Branching on symmetry in a 2-RDM bound: 8 electrons in 6 orbitals of isoxazole with its C2–H7 bond stretched to 1.25 Å

Isoxazole (C₃H₃NO, SMILES c1cnoc1, with its heavy atoms numbered from the left), with its C2–H7 bond stretched from 1.07 to 1.25 Å. Bond lengths in Å: C2–N 1.30. We keep 8 electrons in 6 delocalized RHF/6-31G orbitals, named by their main parts, and freeze the other 28. Filled in the mean field: 1 = σ(C2–H7), 2 = p(O) + π(C2–N), 3 = sp(N), 4 = p(O) − π(C2–N). Empty: 5 = π*(C2–N), 6 = σ*(C2–H7).

H = Σ h_pq E_pq + ½ Σ (pq|rs)(E_pq E_rs − δ_qr E_ps), where E_pq = a_p†a_q + b_p†b_q, and a and b annihilate up and down electrons. Our bounds are for this finite model, defined by these rounded integrals, with h_pq = h_qp, (pq|rs) = (qp|rs) = (rs|pq) and all others zero. Repulsion integrals under 5 were replaced by their mean field. All energies are in millihartree.
h11 = −2935, h22 = −3065, h33 = −3407, h44 = −2956, h55 = −2728, h66 = −2164, h13 = −167, h16 = −284, h24 = 214, h25 = 196, h36 = 109, h45 = −210
(11|11) = 592, (11|22) = 219, (11|33) = 315, (11|44) = 335, (11|55) = 395, (11|66) = 587, (22|22) = 601, (22|33) = 369, (22|44) = 380, (22|55) = 339, (22|66) = 208, (33|33) = 724, (33|44) = 413, (33|55) = 436, (33|66) = 280, (44|44) = 413, (44|55) = 430, (44|66) = 323, (55|55) = 488, (55|66) = 385, (66|66) = 633
(13|13) = 56, (14|14) = 16, (15|15) = 25, (16|16) = 150, (23|23) = 16, (24|24) = 88, (25|25) = 46, (34|34) = 30, (35|35) = 41, (36|36) = 14, (45|45) = 120, (46|46) = 10, (56|56) = 19
(11|13) = −81, (11|16) = 24, (11|24) = −50, (11|25) = −5, (11|45) = −84, (22|13) = 43, (22|16) = 33, (22|24) = 88, (22|25) = 29, (22|36) = −14, (22|45) = 92, (33|13) = 114, (33|16) = 28, (33|24) = −93, (33|25) = −93, (33|36) = −32, (33|45) = 121, (44|13) = 24, (44|16) = 69, (44|24) = −38, (44|25) = −27, (44|36) = −21, (44|45) = 18, (55|13) = 13, (55|16) = 93, (55|24) = −67, (55|25) = −36, (55|36) = −27, (55|45) = −12, (66|13) = −91, (66|16) = −7, (66|24) = −44, (66|36) = 15, (66|45) = −95
(12|35) = −6, (13|16) = 7, (13|24) = −13, (13|25) = −24, (13|36) = −11, (13|45) = 56, (14|15) = −17, (14|23) = −5, (14|35) = 15, (14|46) = 10, (14|56) = −15, (15|34) = 10, (15|46) = −14, (15|56) = 19, (16|24) = −11, (16|36) = −41, (16|45) = −38, (23|34) = −21, (23|35) = −24, (24|25) = 54, (24|36) = 6, (25|45) = −38, (34|35) = 30, (35|56) = −10, (46|56) = −13

We want a narrow window on the energy E of the lowest singlet. Does symmetry help more than further positivity conditions? The variational 2-RDM (two-electron reduced density matrix) lower bound, or bootstrap, is a semidefinite program. Its unknowns are the one- and two-body moments (expectation values), and it minimizes ⟨H⟩ under conditions that the true state meets. The moments that it finds, the minimizer, need not be those of any state. They can be taken real, and averaged over spin rotations and the changes of orbitals' signs that leave H unchanged. We start with the sum rules ⟨N⟩ = 8, ⟨E_pq N⟩ = 8⟨E_pq⟩ and ⟨S²⟩ = 0, and with ⟨O†O⟩ ≥ 0 for every O that removes two electrons (the P condition), adds two (Q) or moves one (G). Our plan from the start is to branch on a symmetry. In the first step we compare that with some cheap conditions, and then we set a target for the gap. At each later step we try further conditions, going on to larger ones, up to a limit, if none gains much. We shortlist them by their results, and from that list keep the cheapest that meets the target, or else the cheapest that gains at least three quarters as much as the best.

For orbital 1, say, α1 = a1†a1, β1 = b1†b1, α1′ = 1 − α1, n1 = E11, m1 = 2 − n1, S1 is its spin, and s1 and d1 project on single and double occupation. A configuration lists the number of electrons in each orbital. The upper bound comes from a trial state, here the lowest singlet eigenvector, at −14730.760. Its main configurations, with their weights rounded down, are 222200 95.4%, 222020 2.3%, 022202 1.0%, 212120 0.42%, 122111 0.24%, 121202 0.17%. Numbers are computed in floating point unless they are called proved. Proved bounds are rounded outwards. Unproved energies and gains can be off by 1 in their last digit, as we round them so that they add up. Working uses the printed numbers, an expectation value given without working uses the unrounded moments, and a 0 may be a small number rounded.

Step 1. P, Q and G give −14732.651, which leaves a gap of 1.891. We show a few of the moments, rounded, in units of 10⁻⁴. We mostly pick ones that differ a lot from the trial state's, or that a test below depends on.
moment | meaning | trial state | minimizer
m1m4 | holes in σ(C2–H7) times holes in orbital 4 | 40 | 113
m1n5 | holes in σ(C2–H7) times electrons in π*(C2–N) | 49 | 128
m4n6 | holes in orbital 4 times electrons in σ*(C2–H7) | 42 | 121
n5n6 | electrons in π*(C2–N) times electrons in σ*(C2–H7) | 44 | 139
E54² | a pair from orbital 4 to π*(C2–N) | −3057 | −3150
E61² | a pair from σ(C2–H7) to σ*(C2–H7) | −2043 | −2129
E41E65 | electrons from σ(C2–H7) to orbital 4 and from π*(C2–N) to σ*(C2–H7) | 248 | 327
Against the trial state, the minimizer changes the terms of H that move no electrons by +2.50. Among the others, it saves most on moving a pair from σ(C2–H7) to σ*(C2–H7) (−1.30), then a pair from orbital 4 to π*(C2–N) (−1.11), then two electrons from σ(C2–H7) and orbital 4 to π*(C2–N) and σ*(C2–H7) (−0.96).
With K = n5 + n6 electrons excited, ⟨K(K − 1)⟩/⟨K⟩ would be 1 for double excitations alone. It is 1.03 in the trial state and 1.27 in the minimizer, whose excitations come in larger bunches.

To find the numbered tests, we scan thousands of simple inequalities at the minimizer, and pick a few that it breaks, favouring short ones with a large estimated gain.

Erdahl's T1 condition is ⟨O†O + OO†⟩ ≥ 0 for any sum O of products of three annihilators. The three-body terms cancel.
(1) This tests the amplitude for moving two electrons from σ(C2–H7) and π*(C2–N) to orbital 4 and σ*(C2–H7) with the T1 operators u = a1a5b6, v = a1b5a6 and w = a4a6b6, writing (u,v) for ⟨u†v + vu†⟩.
(u,u) = ⟨α1α5β6 + α1′α5′β6′⟩ = ⟨α1′ − α1′α5 − α1′β6 + α5β6⟩ = 137 − 30 − 133 + 36 = 10
(v,v) = ⟨α1β5α6 + α1′β5′α6′⟩ = ⟨α1′ − α1′β5 − α1′α6 + β5α6⟩ = 137 − 34 − 137 + 36 = 2
(w,w) = ⟨α4α6β6 + α4′α6′β6′⟩ = ⟨α4′ − α4′α6 − α4′β6 + α6β6⟩ = 290 − 28 − 32 + 144 = 374
(u,v) = ⟨−a5†b6†b5a6⟩ = −3
(u,w) = ⟨a4†a6†a5a1⟩ = 88
(v,w) = ⟨−a4†b6†b5a1⟩ = −76
For O = 2u − 2v − w, (O,O) = 4(10) + 4(2) + 374 − 8(−3) − 4(88) + 4(−76) = −210, which is impossible. The trial state gives 78. Mixing in 210/288 ≈ 73% of the trial state would repair it, so alone it can close at most that much of the gap.

T2 is like T1, but for products of a creator followed by two annihilators. T2′ extends T2 by letting each of its two squares add its own single annihilators, on any of the same orbitals, to O. Braces limit O to some orbitals. Three sets in braces give the orbitals for each of O's three factors.
A condition's cost is its number of Lagrange multipliers: one for an equation or inequality, and r(r + 1)/2 for each spin block with r rows, which makes 2034 for P, Q and G. Its least eigenvalue is that of its matrix at the current minimizer, in the moments' units, with a row for each distinct product of operators. Its gain is the rise in the bound when we add it and solve again.
To search for good orbitals for a type of condition, we estimate the gains of many choices, solve with up to three of the most promising, and list the best. Other candidates may just take the orbitals of a numbered test. In all we solve with 13 conditions, and list 5.
condition | cost | least eigenvalue | gain
(1) alone | 1 | – | 0.352
T2′ on {1,3} | 81 | −1.5 | 0.023
T2′ on {4,5}†{1,6}{1,3,6} | 372 | −30 | 0.966
T2 on {1,4,6} | 423 | −11 | 0.251
T1 on {1,6}{1,3,4,6}{1,3,5,6} | 451 | −31 | 1.159

Now consider symmetry. Every term of H changes the number of electrons in {1,3,6} by an even amount, so an eigenstate can be taken to have a definite parity there, which is that of the number of singly occupied orbitals.
{1,3,6} is even in the trial state, which requires four inequalities. The minimizer does worst on −s1 + s3 + s6 ≥ 0, with ⟨−s1 + s3 + s6⟩ = −31 + 18 + 9 = −4, which shows that it mixes in the other parity.

We can ask that a few orbitals have a positive reduced density matrix, with only the electron numbers and spins that the other orbitals can complete. Its higher moments are new unknowns, shared with any other condition on those orbitals.
We can add the density matrix of such a set with both parities, or branch: solve once with only its even states and once with only its odd ones, and take the lower of the two bounds.
orbitals | both parities | even | odd | gain
{1,3,6} | −14732.283 | −14732.279 | −14313.149 | 0.372
As planned, we branch on {1,3,6}, which gains less than the best of the conditions above, even though we put a low cap on their cost. The density matrix with both parities already gives 0.368 of that gain. Adding all of T1 instead would gain 1.700 at a cost of 2695. The odd branch is already above the trial state, so only the even one needs more work, and its gap is 1.519. We set a target of 0.2. From now on, a density matrix keeps only the states that can occur in that branch.

Step 2.
moment | meaning | trial state | minimizer
d5 | π*(C2–N) doubly occupied | 304 | 321
m1n5 | holes in σ(C2–H7) times electrons in π*(C2–N) | 49 | 127
m4n6 | holes in orbital 4 times electrons in σ*(C2–H7) | 42 | 120
n5n6 | electrons in π*(C2–N) times electrons in σ*(C2–H7) | 44 | 134
E61² | a pair from σ(C2–H7) to σ*(C2–H7) | −2043 | −2121
⟨K(K − 1)⟩/⟨K⟩ is 1.26, against 1.03 in the trial state.

The negative eigenvalues of the whole T1 matrix, over spin orbitals, add up to −289 in those units, with most weight on products of the orbitals 156 (19%), 456 (17%), 146 (16%) and 145 (12%). Those of T2 add up to −1911, led by 5†45 (5%), 5†16 (5%), 1†45 (5%) and 4†16 (5%).

(2) The spin of σ(C2–H7) can couple to π*(C2–N) only while that holds one electron, and S1·S5 is −¾ in a singlet and ¼ in a triplet. So S1·S5 ≤ ¼ s5.
⟨¼ s5 − S1·S5⟩ = ¼(13) − 7 = −3.75, which is impossible. The trial state gives 3.3. So alone it can close at most 3.75/7.05 ≈ 53% of the gap.

(3) This tests the amplitude for moving two electrons from σ(C2–H7) and π*(C2–N) to orbital 4 and σ*(C2–H7) with the T1 operators u = a1b5a6, v = a4a6b6 and w = b1a5a6.
(u,u) = ⟨α1β5α6 + α1′β5′α6′⟩ = ⟨α1′ − α1′β5 − α1′α6 + β5α6⟩ = 136 − 34 − 136 + 35 = 1
(v,v) = ⟨α4α6β6 + α4′α6′β6′⟩ = ⟨α4′ − α4′α6 − α4′β6 + α6β6⟩ = 289 − 28 − 32 + 143 = 372
(w,w) = ⟨β1α5α6 + β1′α5′α6′⟩ = ⟨β1′ − β1′α5 − β1′α6 + α5α6⟩ = 136 − 34 − 131 + 32 = 3
(u,v) = ⟨−a4†b6†b5a1⟩ = −74
(u,w) = ⟨−a1†b5†b1a5⟩ = 4
(v,w) = ⟨a4†b6†b1a5⟩ = −14
For O = 12u + 2v − w, (O,O) = 144(1) + 4(372) + 3 + 48(−74) − 24(4) − 4(−14) = −1957, which is impossible. The trial state gives 214.

Doublet or quartet limits O to that spin. A density matrix has a row for each allowed state. Higher moments are chosen to make the least eigenvalue as large as possible, even where kept conditions share them.
We solve with 14 conditions, and list 9.
condition | cost | least eigenvalue | gain
(2) alone | 1 | – | 0.049
(3) with any coefficients | 6 | −12 | 0.395
density matrix of {1,5} | 15 | −1.7 | 0.049
T1 on {6}{1,4}{5,6} | 24 | −23 | 0.528
quartet T2 on {1,5,6} | 45 | −4.5 | 0.111
T2 on {5,6}†{6}{1,4} | 46 | −14 | 0.846
T1 on {1,4,5,6} | 220 | −26 | 0.758
T1 on {1,6}{1,3,4,6}{1,3,5,6} | 451 | −29 | 1.034
quartet T2 on {1,2,4,5,6}†{1,5,6}{4,5,6} | 465 | −27 | 1.108
We keep T2 on {5,6}†{6}{1,4}, and the gap falls to 0.673.

Step 3.
moment | meaning | trial state | minimizer
m1n6 | holes in σ(C2–H7) times electrons in σ*(C2–H7) | 487 | 497
m4n6 | holes in orbital 4 times electrons in σ*(C2–H7) | 42 | 70
n5n6 | electrons in π*(C2–N) times electrons in σ*(C2–H7) | 44 | 78
E65² | a pair from π*(C2–N) to σ*(C2–H7) | 45 | 106
E61E54 | electrons from σ(C2–H7) to σ*(C2–H7) and from orbital 4 to π*(C2–N) | 693 | 788

The negative eigenvalues of T1 add up to −137, led by 156 (13%), 146 (12%), 455 (12%) and 456 (11%). Those of T2 add up to −914, led by 5†16 (7%), 4†16 (7%), 1†45 (6%) and 5†45 (4%).

(4) This tests the amplitude for moving an electron from σ(C2–H7) to sp(N) with the T1 operators u = a1a6b6, v = a4a5b6, w = a3a6b6 and x = a1a5b5.
(u,u) = ⟨α1α6β6 + α1′α6′β6′⟩ = ⟨α1′ − α1′α6 − α1′β6 + α6β6⟩ = 131 − 127 − 122 + 130 = 12
(v,v) = ⟨α4α5β6 + α4′α5′β6′⟩ = ⟨α4′ − α4′α5 − α4′β6 + α5β6⟩ = 282 − 279 − 19 + 24 = 8
(w,w) = ⟨α3α6β6 + α3′α6′β6′⟩ = ⟨α3′ − α3′α6 − α3′β6 + α6β6⟩ = 20 − 14 − 12 + 130 = 124
(x,x) = ⟨α1α5β5 + α1′α5′β5′⟩ = ⟨α1′ − α1′α5 − α1′β5 + α5β5⟩ = 131 − 17 − 21 + 309 = 402
(u,v) = ⟨a1†a6†a5a4⟩ = 3
(u,w) = ⟨−a3†a1 + a3†a1α6 + a3†a1β6⟩ = −35 + 35 + 36 = 36
(u,x) = ⟨a6†b6†b5a5⟩ = 53
(v,w) = ⟨a3†a6†a5a4⟩ = 0
(v,x) = ⟨a4†b6†b5a1⟩ = 57
(w,x) = 0
For O = 10u + 8v − 3w − 2x, (O,O) = 100(12) + 64(8) + 9(124) + 4(402) + 160(3) − 60(36) − 40(53) − 48(0) − 32(57) + 12(0) = −1188, which is impossible. The trial state gives 483. So alone it can close at most 1188/1671 ≈ 71% of the gap.

We solve with 12 conditions, and list 6.
condition | cost | least eigenvalue | gain
(4) alone | 1 | – | 0.057
(4) with any coefficients | 10 | −6.6 | 0.065
T1 on {1,4,5,6} | 220 | −7.2 | 0.102
quartet T2 on {1,4,5,6} | 300 | −9.7 | 0.186
quartet T2 on {1,2,4,5,6}†{1,5,6}{4,5,6} | 465 | −10 | 0.262
T2 on {1,4,5,6}†{6}{1,3,4,6} | 484 | −8.0 | 0.168
We keep quartet T2 on {1,2,4,5,6}†{1,5,6}{4,5,6}, and the gap falls to 0.411.

Step 4. The unit is now 10⁻⁵.
moment | meaning | trial state | minimizer
m1n6 | holes in σ(C2–H7) times electrons in σ*(C2–H7) | 4868 | 4943
m2n6 | holes in orbital 2 times electrons in σ*(C2–H7) | 20 | 96
n5n6 | electrons in π*(C2–N) times electrons in σ*(C2–H7) | 437 | 611
E41² | a pair from σ(C2–H7) to orbital 4 | 504 | 676
E61E54 | electrons from σ(C2–H7) to σ*(C2–H7) and from orbital 4 to π*(C2–N) | 6930 | 7495
Against the trial state, the minimizer changes the terms of H that move no electrons by +0.92. Among the others, it saves most on moving two electrons from σ(C2–H7) and orbital 4 to π*(C2–N) and σ*(C2–H7) (−0.52), then two electrons from σ(C2–H7) and sp(N) to σ*(C2–H7) (−0.18).

The negative eigenvalues of T1 add up to −365, led by 146 (18%), 455 (17%), 166 (11%) and 355 (8%). Those of T2 add up to −3104, led by 5†16 (7%), 4†45 (5%), 4†16 (4%) and 4†46 (4%).

(5) This tests the amplitude for moving a pair from σ(C2–H7) to orbital 4 with the T1 operators u = a1b1a6, v = a1a3b6, w = a3b3a6 and x = a4b4a6.
(u,u) = ⟨α1β1α6 + α1′β1′α6′⟩ = ⟨α6 + α1′β1′ − α1′α6 − β1′α6⟩ = 36
(v,v) = ⟨α1α3β6 + α1′α3′β6′⟩ = ⟨β6 + α1′α3′ − α1′β6 − α3′β6⟩ = 100
(w,w) = ⟨α3β3α6 + α3′β3′α6′⟩ = ⟨α6 + α3′β3′ − α3′α6 − β3′α6⟩ = 1277
(x,x) = ⟨α4β4α6 + α4′β4′α6′⟩ = ⟨α6 + α4′β4′ − α4′α6 − β4′α6⟩ = 3619
(u,v) = ⟨−a3†b6†b1a6⟩ = −14
(u,w) = ⟨a3†b3†b1a1⟩ = 144
(u,x) = ⟨a4†b4†b1a1⟩ = 338
(v,w) = ⟨a6†b3†b6a1⟩ = 14
(v,x) = 0
(w,x) = ⟨a4†b4†b3a3⟩ = 436
For O = 12u + 2v − w − x, (O,O) = 144(36) + 4(100) + 1277 + 3619 + 48(−14) − 24(144) − 24(338) − 4(14) − 4(0) + 2(436) = −944, which is impossible. The trial state gives 1064. So alone it can close at most 944/2008 ≈ 47% of the gap.

We solve with 21 conditions, and list 9.
condition | cost | least eigenvalue | gain
(5) alone | 1 | – | 0.008
quartet T2 on {2,4,5} | 45 | −0.10 | 0.000
T1 on {1,3,4,6} | 220 | −11 | 0.027
density matrices of {1,2,3}, {1,2,4}, {1,4,6} and {2,4,5} | 289 | −5.6 | 0.073
quartet T2 on {1,4,5,6} | 300 | 0 | 0.000
quartet T2 on {1,3,4,5}†{1,5,6}{3,5,6} | 300 | −23 | 0.102
T2 on {1,3,4,5}†{6}{1,3,5,6} | 484 | −19 | 0.054
T1 on {1,3,4,5,6} | 875 | −24 | 0.085
T2′ on {1,2,3,4}†{4,5,6}{4,5,6} | 1254 | −32 | 0.154
The last addition has cut the gain of quartet T2 on {1,4,5,6} from 0.186 to 0.000. We keep T2′ on {1,2,3,4}†{4,5,6}{4,5,6}, and the gap falls to 0.257.

Step 5. The unit is now 10⁻⁴.
moment | meaning | trial state | minimizer
m1n5 | holes in σ(C2–H7) times electrons in π*(C2–N) | 49 | 62
n5n6 | electrons in π*(C2–N) times electrons in σ*(C2–H7) | 44 | 60
S1·S5 | spin correlation of σ(C2–H7) and π*(C2–N) | 4 | 2
E54 | an electron from orbital 4 to π*(C2–N) | −216 | −217
E61E54 | electrons from σ(C2–H7) to σ*(C2–H7) and from orbital 4 to π*(C2–N) | 693 | 727

The negative eigenvalues of T1 add up to −39, led by 146 (24%), 455 (18%), 156 (13%) and 166 (8%). Those of T2 add up to −241, led by 5†16 (10%), 1†15 (6%), 4†45 (5%) and 1†14 (5%).

We solve with 13 conditions, and list 5.
condition | cost | least eigenvalue | gain
quartet T2 on {1,3,5,6} | 300 | −3.6 | 0.042
quartet T2 on {1,3,4,5}†{1,5,6}{3,5,6} | 300 | −3.0 | 0.062
quartet T2 on {1,3,4,5,6}†{1,5,6}{3,5,6} | 465 | −4.0 | 0.106
T1 on {1,3,4,5,6} | 875 | −5.2 | 0.084
T2 on {1,3,5,6}†{5,6}{1,3,6} | 1200 | −3.5 | 0.041
We keep quartet T2 on {1,3,4,5}†{1,5,6}{3,5,6}, and the gap falls to 0.195.

That meets the target. Without branching, the same additions and the density matrix of {1,3,6} with both parities would leave 0.208. For comparison, the even branch would leave 0.164 with all of T1 at a cost of 2695, or 0.009 with all of T2′ at a cost of 30201.

For the conditions that we kept, the Lagrange multipliers write H as a constant plus terms with nonnegative expectation values (a sum-of-squares certificate, too long to print). Rounding them and the trial state, checking in exact arithmetic and rounding the result outwards proves that the odd branch is at least −14313.149, and that −14730.956 ≤ E ≤ −14730.760.
Evaluating the certificate in the trial state shows where the remaining gap is, rounded so as to add up: 0.003 in P, 0.015 in Q, 0.066 in G, 0.006 in the density matrix of {1,3,6}, 0.051 in quartet T2 on {1,2,4,5,6}†{1,5,6}{4,5,6}, 0.021 in T2′ on {1,2,3,4}†{4,5,6}{4,5,6} and 0.033 in quartet T2 on {1,3,4,5}†{1,5,6}{3,5,6}. The other condition has under 0.001.